Raising a lower bound a few operators at a time: 8 electrons in 6 orbitals of the molecule CCC(F)Cl

The molecule C₃H₆ClF (SMILES CCC(F)Cl, with its heavy atoms numbered from the left). Bond lengths in Å: C2–C3 1.52; C2–H10 1.09. We keep 8 electrons in 6 localized RHF/6-31G* orbitals, and freeze the other 42. Filled in the mean field: 1 = sp(F), 2 = σ(C2–C3), 3 = σ(C2–H10), 4 = p(F). Empty: 5 = σ*(C2–C3), 6 = σ*(C2–H10).

Let a_p and b_p remove an up and a down electron from orbital p, and E_pq = a_p†a_q + b_p†b_q. Then H = Σ h_pq E_pq + ½ Σ (pq|rs) (E_pq E_rs − δ_qr E_ps) is defined by these rounded integrals, with h_pq = h_qp and (pq|rs) = (qp|rs) = (rs|pq). Any others are set to zero. That can drop small repulsion integrals, apart from their mean field, which we add to h. With that and the rounding, this H is only a model of the active space. Energies are in millihartree.
h11 = −4708, h22 = −3432, h33 = −2982, h44 = −4114, h55 = −2476, h66 = −2089, h12 = 1, h13 = −4, h14 = 47, h15 = 13, h23 = −147, h24 = 47, h25 = 17, h26 = −51, h34 = 6, h35 = −105, h36 = −194, h45 = 74, h56 = −25
(11|11) = 997, (11|22) = 265, (11|33) = 196, (11|44) = 843, (11|55) = 266, (11|66) = 192, (22|22) = 725, (22|33) = 404, (22|44) = 297, (22|55) = 639, (22|66) = 411, (33|33) = 692, (33|44) = 213, (33|55) = 421, (33|66) = 637, (44|44) = 893, (44|55) = 296, (44|66) = 208, (55|55) = 621, (55|66) = 430, (66|66) = 637
(14|14) = 139, (23|23) = 15, (25|25) = 152, (26|26) = 17, (35|35) = 21, (36|36) = 156, (56|56) = 23
(11|12) = 10, (11|15) = −13, (11|25) = −37, (11|35) = 10, (11|45) = −51, (22|12) = −10, (22|14) = −10, (22|23) = 17, (22|24) = 10, (22|25) = −18, (22|35) = 31, (22|36) = 92, (22|45) = 18, (33|14) = −13, (33|23) = 22, (33|25) = 90, (33|26) = 26, (33|45) = 13, (33|56) = 12, (44|25) = −44, (44|35) = 12, (44|36) = 12, (44|45) = −49, (55|23) = 11, (55|35) = 21, (55|36) = 102, (55|45) = 18, (66|14) = −12, (66|23) = 14, (66|25) = 97, (66|26) = 18, (66|45) = 14
(14|15) = −15, (23|26) = 14, (23|35) = 15, (23|56) = 15, (25|36) = 40, (26|35) = 13, (26|56) = 18, (35|56) = 18

E₀ is the lowest energy of this finite-basis H for 8 electrons with total spin 0. ⟨H⟩ is linear in the moments γ_pq = ⟨E_pq⟩ and Γ(pq|rs) = ⟨E_pq E_rs⟩ − δ_qr γ_ps, the spin-free one- and two-electron reduced density matrices (RDMs). As H is real, we can take the state to be real, with γ_pq = γ_qp and Γ(pq|rs) = Γ(rs|pq) = Γ(qp|sr). Minimizing ⟨H⟩ over all values of the moments that meet a chosen set of necessary conditions is a semidefinite program, and gives a lower bound (the variational 2-RDM method, or bootstrap).

Our operators are the excitations E_pq, the triplet excitations M_pq = √6 b_p†a_q, the singlet pairs S_pq = b_q a_p + b_p a_q, the triplet pairs T_pq = √6 a_q a_p, the hole pairs S† and T†, and c_p = √2 a_p and c†. The square roots only clear fractions. Averaging a state over all directions of its spin leaves γ and Γ unchanged, so we always do so, for trial states too. Then γ and Γ determine the averages of our operators' products. Normal ordering gives
⟨E_pq†E_rs⟩ = δ_pr γ_qs + Γ(qp|rs)
⟨M_pq†M_rs⟩ = 3δ_pr γ_qs − Γ(qp|rs) − 2Γ(qs|rp)
⟨S_pq†S_rs⟩ = Γ(pr|qs) + Γ(ps|qr)
For holes, add 2δ_pq w_rs + 2δ_rs w_pq − δ_ps w_rq − δ_rq w_ps to each Γ(pq|rs), where w = δ − γ.

The N-representability conditions that we impose are:
- Sum rules, two for the number of electrons and one for the total spin: Σ γ_pp = 8, Σ_r Γ(pq|rr) = 7γ_pq and Σ_r Γ(pr|rq) = −2γ_pq.
- Box bounds: 0 ≤ γ_pp ≤ 2, 0 ≤ Γ(pp|qq) ≤ 4, and any other γ is within ±1 and Γ within ±2.
- ⟨A†A⟩ ≥ 0 for each single operator A above.
- The square O†O has ⟨O†O⟩ ≥ 0 for every real combination O of the operators in a chosen basis, so that their moment matrix ⟨A†B⟩ is positive semidefinite. It has a block for each type of operator, and the constant 1 counts as type E. Complete blocks give the P (S, T), Q (S†, T†) and G (E, M) conditions.

This H is small enough to diagonalize, so we do that first. To make a trial state, we take the main kets of the exact lowest state, and optimize and round their amplitudes. This trial state, which we don't normalize, gives an upper bound. In its kets, pq creates the singlet pair a_p†b_q† + a_q†b_p†, and pp creates a_p†b_p†.
ψ = 100|11 22 33 44⟩ − 9|11 22 44 66⟩ − 8|11 33 44 55⟩ − |11 22 44 55⟩ + |11 23 44 56⟩ − |11 25 36 44⟩ + |11 44 55 66⟩
Its energy is U ≈ −18629.464, and its correlation energy, counted from its first ket, is 28. The orbitals hold 2.00, 1.99, 1.98, 2.00, 0.01 and 0.02 electrons. By the gap we mean U minus the lower bound, and by a gain or loss a rise or fall of the lower bound. We also solve with complete blocks beforehand, and use that bound and E₀ to judge our progress and decide when to stop.

We start from 15 operators, and add 29 by a quick search that, after each solve, takes the candidate with the highest estimated gain per operator. That gives this basis:
Complete blocks: T†
Block E: E14, E15, E33, E41, E45, E66
Block M: M25, M44, M45
Block S: all but S11, S12, S14, S15, S24, S34, S44, S45 and S46
Block S†: S11†, S12†, S15†, S22†, S23†, S24†, S33†, S35†
The bound is then −18722.3.

At each step we look for single operators or small groups that would rule out the current minimizer, and shortlist them, mainly by cheap estimates that use ψ. We try each candidate by solving again, and keep the one that raises the bound most per operator. Those that we show or work through are picked afterwards: the winner, and a sample that favours large gains and violations. Choices are made before rounding, and ties or very near ties are broken arbitrarily. Gains, losses and computed bounds follow from the rounded gaps, so a very small gain or loss shows as zero. Moments, matrix entries, weights and other diagnostics are each rounded from unrounded values, so they can disagree in the last digits, or show as zero when small. Numbers are computed in floating point unless they are called proved. Proved bounds are rounded outwards, and the windows between them come from the printed numbers, as do percentages. By the minimizer we mean the optimal moments, taken near their analytic centre if they aren't unique.

The dual solution is a certificate: it writes ⟨H⟩ as the bound plus nonnegative terms, such as weighted squares. A term's slack is its value in ψ, so the slacks add up to the gap and show where the bound, or ψ, falls short. In a tight certificate, an operator's square can therefore have a large weight only if the operator nearly annihilates ψ. A certificate's split into squares isn't unique, so squares that we quote in different places can come from different splits. In tables, O combines the new operators, and perhaps some already in the basis, so that its square has a negative average at the minimizer.

Step 1. The gap is 92.8. We try 27 candidates, and show 8.
Slack in each block or other part of the certificate, leaving out any that rounds to zero: box bounds 8, single operators 2, E 2, S 49, S† 6, T† 26.
add | O | ⟨O†O⟩ | in ψ | gain
E13 | E13 − E15 | −3.7 | 0 | 7.4
M11, M35, M53 | M11 + 0.8 M35 + 0.4 M53 | −12 | 1.0 | 8.7
M33 | M33 + M45 | −3.3 | <0.01 | 2.9
M35 | M35 − M44 | −11 | <0.1 | 7.0
M43 | M43 − M45 | −11 | 0 | 7.0
S15 | S15 − 0.8 S13 | −4.8 | 1.3 | 7.0
S26† | S23† + S26† | −1.2 | 0.01 | 27.1
S34† | S34† − S35† | −2.3 | 0.02 | 2.3
We keep S26†, which puts a singlet pair into σ(C2–C3) and σ*(C2–H10). Since S26† puts an electron into the nearly full σ(C2–C3), it nearly annihilates ψ, and its square averages to only 0.013 there. The new certificate has S26† in the square of S35† + 0.95 S23† + 0.55 S26† + 0.11 S22† + …, with weight 60, and its cross terms with S26† supply 62 of the coefficient 184 of Γ(22|36) in ⟨H⟩.

Step 2. The gap is 65.7. We try 28 candidates, and show 14.
Slack by part: box bounds 8, single operators 2, E 3, S 31, S† 6, T† 16.
Terms with most slack, taking at most one from each block: the square of T23† − 0.28 T46† + 0.19 T26† + 0.16 T56† + … with weight 82 has 11; the square of S55 − 0.48 S26 + 0.46 S66 − 0.44 S56 + … with weight 118 has 10.
(a) The minimizer has Γ(25|25) = −0.33 (−0.16 in ψ; coefficient 152 in ⟨H⟩, counting every term with this moment), Γ(22|22) = 1.925 (1.98 in ψ), γ22 = 1.962, γ55 = 0.06 and Γ(55|55) = 0.06. For O = S22† + 0.2 S55†,
⟨O†O⟩ = [4 − 4γ22 + 2Γ(22|22)] + 0.04[4 − 4γ55 + 2Γ(55|55)] + 0.8Γ(25|25) = 0.002 + 0.155 − 0.264 = −0.107, against 0.057 in ψ.
Adding S55† gains 10.9.
(b) The minimizer has Γ(11|35) = 2 (0.00 in ψ; coefficient 20 in ⟨H⟩), Γ(13|51) = 1.84 (0.00 in ψ; coefficient 0 in ⟨H⟩), Γ(11|33) = 3.91, Γ(11|55) = 0.11, Γ(13|31) = −1.95 and Γ(15|51) = −0.06. For O = S15 − 0.8 S13,
⟨O†O⟩ = [Γ(11|55) + Γ(15|51)] + 0.64[Γ(11|33) + Γ(13|31)] − 1.6[Γ(11|35) + Γ(13|51)] = 0.05 + 1.25 − 6.14 = −4.84, against 1.3 in ψ.
Adding S15 gains 7.2.
(c) The minimizer has Γ(34|45) = −1.86 (0.00 in ψ; coefficient 0 in ⟨H⟩), Γ(35|44) = −1.71 (0.00 in ψ; coefficient 24 in ⟨H⟩), γ44 = 1.97, Γ(33|55) = 0.06, Γ(35|53) = −0.02 and Γ(44|44) = 1.94. For O = M35 − M44,
⟨O†O⟩ = [3γ55 − 2Γ(33|55) − Γ(35|53)] + [3γ44 − 3Γ(44|44)] + 2[2Γ(34|45) + Γ(35|44)] = 0.08 + 0.09 − 10.86 = −10.69, against less than 0.1 in ψ.
Adding M35 gains 7.1.
Gains from other candidates: E11, E35 and E44 → 13.8; E13 → 7.5; E55 → 0.3; M11, M35 and M53 → 9.1; M33 → 2.7; M36 → 6.0; M43 → 7.1; S13† → 7.7; S34† → 2.4; S36† → 9.9; S66† → 10.2.
We keep S55†, which puts a singlet pair into σ*(C2–C3). To see why S22† and S55† go together, note that S22†|11 33 44 55⟩ = S55†|11 22 33 44⟩. These kets have amplitudes −8 and 100 in ψ, so they cancel in S22† + 0.08 S55†. Its square averages to 0.00003 in ψ, against 0.026 for S22† alone. The new certificate has S55† in the square of S22† + 0.13 S55† + 0.1 S23† + 0.07 S26† + …, with weight 155, and its cross terms with S55† supply 83 of the coefficient 152 of Γ(25|25) in ⟨H⟩.

Step 3. The gap is 54.8. We try 28 candidates, and show 8.
The off-diagonal moments that lower the minimizer's energy most, relative to ψ, are Γ(35|44) = −1.82 (0.00 in ψ; coefficient 24 in ⟨H⟩), Γ(22|36) = −0.23 (0.00 in ψ; coefficient 184 in ⟨H⟩), Γ(25|36) = −0.44 (−0.06 in ψ; coefficient 80 in ⟨H⟩) and Γ(36|36) = −0.32 (−0.18 in ψ; coefficient 156 in ⟨H⟩).
The minimizer has Γ(11|35) = 2 (0.00 in ψ; coefficient 20 in ⟨H⟩), Γ(13|51) = 1.89 (0.00 in ψ; coefficient 0 in ⟨H⟩), Γ(11|33) = 3.93, Γ(11|55) = 0.08, Γ(13|31) = −1.96 and Γ(15|51) = −0.04. For O = S15 − 0.8 S13,
⟨O†O⟩ = [Γ(11|55) + Γ(15|51)] + 0.64[Γ(11|33) + Γ(13|31)] − 1.6[Γ(11|35) + Γ(13|51)] = 0.04 + 1.26 − 6.22 = −4.92, against 1.3 in ψ.
Adding S15 gains 7.3.
Other candidates:
add | O | ⟨O†O⟩ | in ψ | gain
E13 | E13 − E15 | −3.9 | 0 | 7.7
E22 | E45 + 0.7 E22 − 0.7 E33 | −0.80 | 0.028 | 1.1
M33 | M33 + M45 | −2.6 | <0.01 | 2.0
M35 | M35 − M44 | −11 | <0.1 | 7.5
M43 | M43 − M45 | −11 | 0 | 7.5
S36† | S33† − S36† | −0.66 | 0.035 | 7.8
S13† | S13† − S15† | −7.7 | 0 | 7.8
We keep S36†, which puts a singlet pair into σ(C2–H10) and σ*(C2–H10). Since S36† puts an electron into the nearly full σ(C2–H10), it nearly annihilates ψ, and its square averages to only 0.0020 there. The new certificate has S36† in the square of S36† + 0.17 S26† + 0.08 S23† + 0.03 S22† + …, with weight 168, and its cross terms with S36† supply −28 of the coefficient −102 of γ26 in ⟨H⟩.

Step 4. The gap is 47.0. We try 28 candidates, and show 9.
Slack by part: box bounds 8.0, single operators 1.9, E 1.9, M 0.2, S 14.9, S† 4.8, T† 15.3.
Terms with most slack: the square of T23† − 0.29 T46† + 0.26 T26† + 0.16 T56† + … with weight 81 has 11; 4.0(2 − Γ(11|35)) has 8.
The minimizer has Γ(35|44) = −1.76 (0.00 in ψ; coefficient 24 in ⟨H⟩), Γ(34|45) = −1.89 (0.00 in ψ; coefficient 0 in ⟨H⟩), γ33 = 1.96, γ35 = 0.04, γ55 = 0.05, Γ(33|44) = 3.91, Γ(34|43) = −1.94, Γ(44|55) = 0.07 and Γ(45|54) = −0.04. For O = M43 − M45,
⟨O†O⟩ = [3γ33 − 2Γ(33|44) − Γ(34|43)] + [3γ55 − 2Γ(44|55) − Γ(45|54)] − 2[3γ35 − Γ(34|45) − 2Γ(35|44)] = 0.00 + 0.05 − 11.06 = −11.01, against 0 in ψ.
Adding M43 gains 7.2.
Other candidates:
add | O | ⟨O†O⟩ | in ψ | gain
E11, E35, E44 | E35 − 0.7 E11 + 0.7 E44 | −5.2 | <0.01 | 12.1
E13 | E13 − E15 | −3.8 | 0 | 7.6
M33 | M33 + M45 | −2.9 | <0.01 | 2.6
M35 | M35 − M44 | −11 | <0.1 | 7.2
M53 | M44 − 0.6 M53 | −4.5 | 2.1 | 7.0
S15 | S15 − 0.8 S13 | −4.9 | 1.3 | 7.2
S13† | S13† − S15† | −7.7 | 0 | 7.7
S34† | S34† − S35† | −1.9 | 0.02 | 2.5
We keep S13†, which puts a singlet pair into sp(F) and σ(C2–H10). The new certificate has S13† in the square of S13† − 0.41 S15† − 0.2 S35† + 0.12 S36† + …, with weight 2.4.

Step 5. The gap is 39.3. We try 25 candidates, and show 10.
(a) The minimizer has Γ(34|53) = 0.63 (0.00 in ψ; coefficient 0 in ⟨H⟩), γ33 = 1.96, γ55 = 0.05, Γ(33|33) = 1.93, Γ(33|45) = 0.20, Γ(44|55) = 0.07 and Γ(45|54) = −0.04. For O = M33 + M45,
⟨O†O⟩ = [3γ33 − 3Γ(33|33)] + [3γ55 − 2Γ(44|55) − Γ(45|54)] − 2[Γ(33|45) + 2Γ(34|53)] = 0.09 + 0.05 − 2.92 = −2.78, against less than 0.01 in ψ.
Adding M33 gains 2.4.
(b) The minimizer has Γ(33|33) = 1.935 (1.98 in ψ), Γ(36|36) = −0.27 (−0.18 in ψ; coefficient 156 in ⟨H⟩), γ33 = 1.963, γ66 = 0.04 and Γ(66|66) = 0.04. For O = S33† + 0.1 S66†,
⟨O†O⟩ = [4 − 4γ33 + 2Γ(33|33)] + 0.01[4 − 4γ66 + 2Γ(66|66)] + 0.4Γ(36|36) = 0.018 + 0.039 − 0.108 = −0.051, against 0.0008 in ψ.
Adding S66† gains 4.8.
Gains from other candidates: the constant → 4.1; E22 → 1.5; E55 → 0.0; M55 → 0.0; S34 → 1.4; S45 → 0.3; S16† → 3.0; S56† → 2.8.
We keep S66†, which puts a singlet pair into σ*(C2–H10). Note that S33†|11 22 44 66⟩ = S66†|11 22 33 44⟩. These kets have amplitudes −9 and 100 in ψ, so they cancel in S33† + 0.09 S66†. Its square averages to 0.00043 in ψ, against 0.033 for S33† alone. The new certificate has S66† in the square of S33† + 0.13 S66† + 0.12 S22† + 0.11 S23† + …, with weight 134, and its cross terms with S66† supply 70 of the coefficient 156 of Γ(36|36) in ⟨H⟩.

Step 6. The gap is 34.5. We try 24 candidates, and show 11.
(a) The minimizer has Γ(45|55) = −0.20 (0.00 in ψ; coefficient 36 in ⟨H⟩), γ55 = 0.04, Γ(44|55) = 0.07, Γ(45|54) = −0.03 and Γ(55|55) = 0.03. For O = M45 − M55,
⟨O†O⟩ = [3γ55 − 2Γ(44|55) − Γ(45|54)] + [3γ55 − 3Γ(55|55)] + 6Γ(45|55) = 0.01 + 0.03 − 1.20 = −1.16, against less than 0.01 in ψ.
Adding M55 gains 0.0. The new minimizer satisfies this square mainly by moving Γ(45|55) from −0.20 to 0.00.
(b) The minimizer has Γ(11|36) = 0.14 (0.00 in ψ; coefficient 0 in ⟨H⟩) and Γ(13|61) = 0.12 (0.00 in ψ; coefficient 0 in ⟨H⟩). For A = S13† and B = S16†,
⟨A†A⟩ = 2 − γ11 − γ33 + Γ(11|33) + Γ(13|31) = 0
⟨A†B⟩ = −γ36 + Γ(11|36) + Γ(13|61) = 0.25, ⟨B†B⟩ = 2 − γ11 − γ66 + Γ(11|66) + Γ(16|61) = 0
So O = A − B has ⟨O†O⟩ = −0.50, against 0 in ψ.
Adding S16† gains 2.9.
(c) The minimizer has Γ(34|46) = −0.12 (0.00 in ψ; coefficient 0 in ⟨H⟩), Γ(36|44) = −0.11 (0.00 in ψ; coefficient 24 in ⟨H⟩), γ44 = 2.00, γ66 = 0.03, Γ(33|66) = 0.00, Γ(36|63) = 0.00 and Γ(44|44) = 1.99. For O = M44 − 0.9 M36,
⟨O†O⟩ = [3γ44 − 3Γ(44|44)] + 0.81[3γ66 − 2Γ(33|66) − Γ(36|63)] + 1.8[2Γ(34|46) + Γ(36|44)] = 0.03 + 0.07 − 0.63 = −0.53, against 0.040 in ψ.
Adding M36 gains 2.7.
Gains from other candidates: the constant → 2.2; E43 → 1.3; M33 → 1.4; S34 → 0.8; S45 → 0.1; S25† → 2.8; S34† → 2.2; S56† → 1.9.
We keep S16†, which puts a singlet pair into sp(F) and σ*(C2–H10).

Step 7. The gap is 31.6. We try 27 candidates, and show 9.
Terms with most slack: the square of T23† − 0.28 T46† + 0.15 T25† + 0.13 T56† + … with weight 100 has 9; the square of S56 + 0.57 S25 + 0.35 S26 + 0.25 S35 + … with weight 159 has 5; the square of S35† + 0.72 S22† + 0.5 S23† + 0.27 S26† + … with weight 91 has 2.8.
(a) The minimizer has Γ(45|55) = −0.20 (0.00 in ψ; coefficient 36 in ⟨H⟩), γ55 = 0.04, Γ(44|55) = 0.07, Γ(45|54) = −0.03 and Γ(55|55) = 0.03. For O = M45 − M55,
⟨O†O⟩ = [3γ55 − 2Γ(44|55) − Γ(45|54)] + [3γ55 − 3Γ(55|55)] + 6Γ(45|55) = 0.01 + 0.03 − 1.20 = −1.16, against less than 0.01 in ψ.
Adding M55 gains 0.0. The new minimizer satisfies this square mainly by moving Γ(45|55) from −0.20 to 0.00.
(b) The minimizer has Γ(22|45) = −0.19 (0.00 in ψ; coefficient 36 in ⟨H⟩). For A = S24† and B = S25†,
⟨A†A⟩ = 2 − γ22 − γ44 + Γ(22|44) + Γ(24|42) = 0.01
⟨A†B⟩ = −γ45 + Γ(22|45) + Γ(24|52) = −0.13, ⟨B†B⟩ = 2 − γ22 − γ55 + Γ(22|55) + Γ(25|52) = 0
So O = A + B has ⟨O†O⟩ = −0.25, against 0.002 in ψ.
Adding S25† gains 2.8.
Gains from other candidates: the constant → 2.2; E11 → 1.4; M32 → 0.3; M33 → 1.4; M35 → 1.3; S34 → 0.8; S34† → 2.3.
We keep S25†, which puts a singlet pair into σ(C2–C3) and σ*(C2–C3).

Step 8. The gap is 28.84. We try 32 candidates, and show 11.
Slack by part: single operators 2.4, E 1.0, S 6.9, S† 7.7, T† 10.8.
The minimizer has Γ(34|53) = 0.20 (0.00 in ψ; coefficient 0 in ⟨H⟩). For A = E35, B = E34 and C = E62,
⟨A†A⟩ = γ55 + Γ(35|53) = 0.03
⟨A†B⟩ = γ45 + Γ(34|53) = 0.16, ⟨B†B⟩ = γ44 + Γ(34|43) = 0.03
⟨A†C⟩ = Γ(26|35) = 0.24, ⟨B†C⟩ = Γ(26|34) = 0.01, ⟨C†C⟩ = γ22 + Γ(26|62) = 1.97
So O = A − 0.9B − 0.1C has ⟨O†O⟩ = −0.26, against 0.034 in ψ.
Adding E34, E35 and E62 gains 0.61, though none of them helps alone. The new minimizer satisfies this square mainly by moving Γ(34|53) from 0.20 to 0.02.
Other candidates:
add | O | ⟨O†O⟩ | in ψ | gain
1 | E45 − 0.4 E33 + 0.8 | −0.12 | 0.005 | 1.63
E22 | E45 + 0.7 E22 − 0.7 E33 | −0.22 | 0.028 | 1.58
E25, E36, E52, E63 | E25 + E36 + 0.3 E52 + 0.3 E63 | −0.46 | 0.14 | 20.79
E44 | E45 − 0.6 E33 + 0.6 E44 | −0.17 | 0.012 | 0.93
M33 | M33 + M45 | −1.0 | <0.01 | 1.16
M41 | M41 − M44 | −0.14 | 0 | 0.00
M55 | M45 − M55 | −1.0 | <0.01 | 0.98
S45 | S45 + S55 | −0.56 | 0.040 | 0.80
S34† | S34† − S35† | −0.64 | 0.016 | 1.63
S56† | S23† + 0.8 S35† + 0.1 S56† | −0.018 | 0.020 | 1.72
We keep E25, E36, E52 and E63. Note that E25|11 33 44 55⟩ = E52|11 22 33 44⟩. These kets have amplitudes −8 and 100 in ψ, so they cancel in E25 + 0.08 E52. Its square averages to 0.0018 in ψ, against 0.015 for E25 alone. The new certificate has E52 in the square of E25 + 0.24 E36 + 0.1 E52 + 0.06 E63 + …, with weight 422, and its cross terms with E52 supply 85 of the coefficient 152 of Γ(25|25) in ⟨H⟩.

Step 9. The gap is 8.05. We try 26 candidates, and show 7.
Slack by part: E 1.5, M 0.3, S 2.3, S† 2.8, T† 1.2.
add | O | ⟨O†O⟩ | in ψ | gain
1 | E45 − 0.4 E33 + 0.9 | −0.17 | 0.017 | 3.04
E22 | E45 + 0.7 E22 − 0.7 E33 | −0.29 | 0.028 | 2.53
E44 | E45 − 0.7 E33 + 0.7 E44 | −0.29 | 0.017 | 2.67
M31, M34 | M31 + M34 | −0.16 | 0.11 | 0.19
M33 | M33 + M45 | −1.3 | <0.01 | 1.47
M55 | M45 − M55 | −1.4 | <0.01 | 1.52
S45 | S45 + S55 | −0.85 | 0.040 | 1.45
We keep the constant.

Step 10. The gap is 5.01. We try 32 candidates, and show 10.
Terms with most slack: the square of S26† + 0.44 S23† + 0.3 S36† + 0.12 S25† + … with weight 105 has 1.4; the square of S56 + 0.4 S35 + 0.1 S26 + 0.09 S23 + … with weight 138 has 1.4.
(a) The minimizer has Γ(26|35) = −0.12 (0.00 in ψ; coefficient 26 in ⟨H⟩). For A = M25, B = M36, C = M52 and D = M63,
⟨A†A⟩ = 3γ55 − 2Γ(22|55) − Γ(25|52) = 0.055
⟨A†B⟩ = −2Γ(23|65) − Γ(25|63) = 0.010, ⟨B†B⟩ = 3γ66 − 2Γ(33|66) − Γ(36|63) = 0.053
⟨A†C⟩ = −3Γ(25|25) = 0.56, ⟨B†C⟩ = −Γ(25|36) − 2Γ(26|35) = 0.31, ⟨C†C⟩ = 3γ22 − 2Γ(22|55) − Γ(25|52) = 5.94
⟨A†D⟩ = −Γ(25|36) − 2Γ(26|35) = 0.31, ⟨B†D⟩ = −3Γ(36|36) = 0.55, ⟨C†D⟩ = −2Γ(23|65) − Γ(25|63) = 0.01, ⟨D†D⟩ = 3γ33 − 2Γ(33|66) − Γ(36|63) = 5.94
So O = A + B − 0.1C − 0.1D has ⟨O†O⟩ = −0.10, against 0.001 in ψ.
Adding M36, M52 and M63 gains 1.89, and separately they gain 0.08, 0.00 and 0.00.
(b) The minimizer has Γ(23|62) = −0.017 (0.000 in ψ; coefficient 28 in ⟨H⟩) and Γ(26|35) = −0.12 (0.00 in ψ; coefficient 26 in ⟨H⟩). For A = S23†, B = S26† and C = S56†,
⟨A†A⟩ = 2 − γ22 − γ33 + Γ(22|33) + Γ(23|32) = 0.017
⟨A†B⟩ = −γ36 + Γ(22|36) + Γ(23|62) = −0.0067, ⟨B†B⟩ = 2 − γ22 − γ66 + Γ(22|66) + Γ(26|62) = 0.003
⟨A†C⟩ = Γ(25|36) + Γ(26|35) = −0.182, ⟨B†C⟩ = −γ25 + Γ(25|66) + Γ(26|65) = −0.008, ⟨C†C⟩ = 2 − γ55 − γ66 + Γ(55|66) + Γ(56|65) = 1.98
So O = A + 0.8B + 0.1C has ⟨O†O⟩ = −0.010, against 0.018 in ψ.
Adding S56† gains 0.47.
Gains from other candidates: E23, E26 and E53 → 0.18; E26 and E53 → 0.09; E43 → 0.02; E44 → 0.35; M33 and M55 → 0.42; M46 → 0.01; M52 and M63 → 0.87; M55 and M66 → 0.41.
We keep M36, M52 and M63. Note that M25|11 33 44 55⟩ = −M52|11 22 33 44⟩. These kets have amplitudes −8 and 100 in ψ, so they cancel in M25 − 0.08 M52. Its square averages to 0.00064 in ψ, against 0.039 for M25 alone. The new certificate has M52 in the square of M25 + 0.4 M44 + 0.34 M36 − 0.09 M52 + …, with weight 56, and its cross terms with M52 supply 31 of the coefficient 152 of Γ(25|25) in ⟨H⟩.

Step 11. The gap is 3.12. We try 34 candidates, and show 11.
Terms with most slack: the square of S35 + 0.88 S26 − 0.44 S36 + 0.43 S56 + … with weight 30 has 0.8; the square of T36† − 0.9 T25† + 0.11 T26† − 0.11 T23† + … with weight 142 has 0.5.
(a) The minimizer has Γ(23|65) = −0.021 (−0.010 in ψ; coefficient 30 in ⟨H⟩) and Γ(56|56) = 0.010 (0.002 in ψ; coefficient 23 in ⟨H⟩). For A = E23, B = E32, C = E56 and D = E65,
⟨A†A⟩ = γ33 + Γ(23|32) = 0.016
⟨A†B⟩ = Γ(23|23) = 0.010, ⟨B†B⟩ = γ22 + Γ(23|32) = 0.019
⟨A†C⟩ = Γ(23|65) = −0.021, ⟨B†C⟩ = Γ(23|56) = 0, ⟨C†C⟩ = γ66 + Γ(56|65) = 0.019
⟨A†D⟩ = Γ(23|56) = 0, ⟨B†D⟩ = Γ(23|65) = −0.021, ⟨C†D⟩ = Γ(56|56) = 0.010, ⟨D†D⟩ = γ55 + Γ(56|65) = 0.016
So O = A − B + C − D has ⟨O†O⟩ = −0.054, against 0.020 in ψ.
Adding E23, E32, E56 and E65 gains 1.31.
(b) The minimizer has Γ(35|56) = 0.006 (0.000 in ψ; coefficient 36 in ⟨H⟩) and Γ(55|55) = 0.0161 (0.0130 in ψ). For A = M55, B = M36 and C = M63,
⟨A†A⟩ = 3γ55 − 3Γ(55|55) = 0
⟨A†B⟩ = −2Γ(35|56) − Γ(36|55) = −0.0057, ⟨B†B⟩ = 3γ66 − 2Γ(33|66) − Γ(36|63) = 0.056
⟨A†C⟩ = −2Γ(35|56) − Γ(36|55) = −0.006, ⟨B†C⟩ = −3Γ(36|36) = 0.548, ⟨C†C⟩ = 3γ33 − 2Γ(33|66) − Γ(36|63) = 5.94
So O = A + 0.6B − 0.05C has ⟨O†O⟩ = −0.0041, against 0.0039 in ψ.
Adding M55 gains 0.04.
Gains from other candidates: E23 and E56 → 0.40; M22 → 0.04; M32 → 0.01; M33 → 0.02; M42 → 0.00; M55 and M66 → 0.14; S24 → 0.02; S34† → 0.02; S46† → 0.03.
We keep E23, E32, E56 and E65.

Step 12. The gap is 1.805. We try 29 candidates, and show 13.
Slack by part: single operators 0.05, E 0.78, M 0.06, S 0.23, S† 0.21, T† 0.48.
Terms with most slack: the square of E33 + 0.94 E66 + 0.82 E23 − 2 + … with weight 58 has 0.64; the square of T25† − 0.7 T36† + 0.2 T23† + 0.15 T46† + … with weight 117 has 0.40.
(a) The minimizer has Γ(22|36) = 0.009 (0.000 in ψ; coefficient 184 in ⟨H⟩). For A = E36, B = E22, C = E63 and D = 1,
⟨A†A⟩ = γ66 + Γ(36|63) = 0.01856
⟨A†B⟩ = Γ(22|36) = 0.0089, ⟨B†B⟩ = γ22 + Γ(22|22) = 3.968
⟨A†C⟩ = Γ(36|36) = −0.1839, ⟨B†C⟩ = Γ(22|36) = 0.009, ⟨C†C⟩ = γ33 + Γ(36|63) = 1.982
⟨A†D⟩ = γ36 = 0.00040, ⟨B†D⟩ = γ22 = 1.9846, ⟨C†D⟩ = γ36 = 0.0004, ⟨D†D⟩ = 1
So O = A − 0.26B + 0.1C + 0.52D has ⟨O†O⟩ = −0.0010, against 0.0038 in ψ.
Adding E22 gains 0.042.
(b) The minimizer has Γ(23|62) = −0.005 (0.000 in ψ; coefficient 28 in ⟨H⟩) and Γ(26|62) = −0.0181 (−0.0171 in ψ; coefficient 17 in ⟨H⟩). For A = E26 and B = E23,
⟨A†A⟩ = γ66 + Γ(26|62) = 0.0000
⟨A†B⟩ = γ36 + Γ(23|62) = −0.0043, ⟨B†B⟩ = γ33 + Γ(23|32) = 0.016
So O = A + 0.3B has ⟨O†O⟩ = −0.0011, against 0.0015 in ψ.
Adding E26 gains 0.052.
(c) For A = M22 and B = M33,
⟨A†A⟩ = 3γ22 − 3Γ(22|22) = 0.002
⟨A†B⟩ = −Γ(22|33) − 2Γ(23|32) = −0.0079, ⟨B†B⟩ = 3γ33 − 3Γ(33|33) = 0.002
So O = A + B has ⟨O†O⟩ = −0.012, against 0.0024 in ψ.
Adding M22 and M33 gains 0.181, and separately they gain 0.003 and 0.013.
Gains from other candidates: E35 → 0.062; E55 → 0.045; M32 → 0.010; M33 → 0.013; M43 → 0.002; M46 → 0.001; M66 → 0.012; S24 → 0.007; S34† → 0.019; S46† → 0.020.
We keep M22 and M33. The new certificate has M22 in the square of M33 + 0.81 M22 + 0.66 M44 − 0.05 M36 + 0.003 M63 + …, with weight 63, and its cross terms with M22 supply 10 of the coefficient 28 of Γ(23|62) in ⟨H⟩.

With 21 operators added, the bound is −18631.088 and the gap is 1.624. We stop here, because little is left to gain in this way.

Gains from completing one block: E → 0.257; M → 0.143; S → 0.015; S† → 0.048; T → 0.000.
Completing every block, which gives all of P, Q and G, would leave a gap of 1.310. Adding the T1 and T2 conditions as well, ⟨O†O + OO†⟩ ≥ 0 for every cubic O, would leave 0.323.

A cheaper search takes the candidate with the highest score per operator at each step, without trying the others. Let −v be the lowest eigenvalue that the candidate's block would have at the minimizer, and s the average in ψ of that eigenvector's square. To offset the factors √6, we divide the violations in blocks M, T and T† by 3 before comparing them. From the same start, each score picks up to 15 operators, and stops sooner if it finds no candidate that fits. These are its picks, and the gap after each:
By the violation v: S13† → 85.3; S34† → 82.2; S46† → 75.8; S16† → 61.5; S36† → 41.6; S25† → 36.1; S26† → 33.8; S44† → 33.6; S14† → 32.6; S55† → 28.30; S66† → 26.62; E25, E36, E52 and E63 → 5.45.
By the relative violation v/(v + s): M43 → 85.8; M46 → 78.6; S14† → 78.5; S44† → 77.3; S16† → 77.3; M11 → 77.3; S13† → 64.4; M42 → 59.8; M16 → 59.8; M12 → 59.7; M15 → 59.7; M41 → 59.7; M13 → 59.7; M14 → 59.7; M33 → 57.1.
By their product v²/(v + s): S13† → 85.3; S34† → 82.2; S46† → 75.8; S16† → 61.5; S36† → 41.6; S25† → 36.1; S26† → 33.8; S44† → 33.6; S14† → 32.6; S66† → 28.16; S55† → 26.62; E25, E36, E52 and E63 → 5.45.
The search above left 3.12 after 15 operators.

The sum-of-squares certificate for the conditions that we chose, rounded to rational numbers and verified in exact arithmetic, proves E₀ ≥ −18631.088. These are some of its main squares:
weight | operator | slack
394 | E25 + 0.28 E66 + 0.27 E33 − 0.54 + … | 0.05
331 | E36 − 0.39 E33 − 0.39 E66 + 0.79 + … | 0.06
87 | M25 + 0.18 M36 + 0.18 M44 + 0.1 M22 + … | 0.02
77 | S66 + 0.21 S55 + 0.14 S36 + 0.11 S26 + … | 0.07
69 | S33† + 0.26 S22† + 0.2 S36† + 0.1 S25† + … | 0.04
59 | M36 + 0.48 M44 − 0.09 M63 − 0.09 M22 + … | 0.01
The sum E33 + E66 counts the electrons in σ(C2–H10) and σ*(C2–H10) together, and that number fluctuates much less than its parts: its variance is 0.00039 in ψ, against 0.033 for E66 alone.

With the trial state, we have proved −18631.088 ≤ E₀ ≤ −18629.464, a window of 1.624, or 5.8% of ψ's correlation energy. Our earlier diagonalization gave E₀ ≈ −18629.787, so the lower bound is off by 1.301 and the upper by 0.323.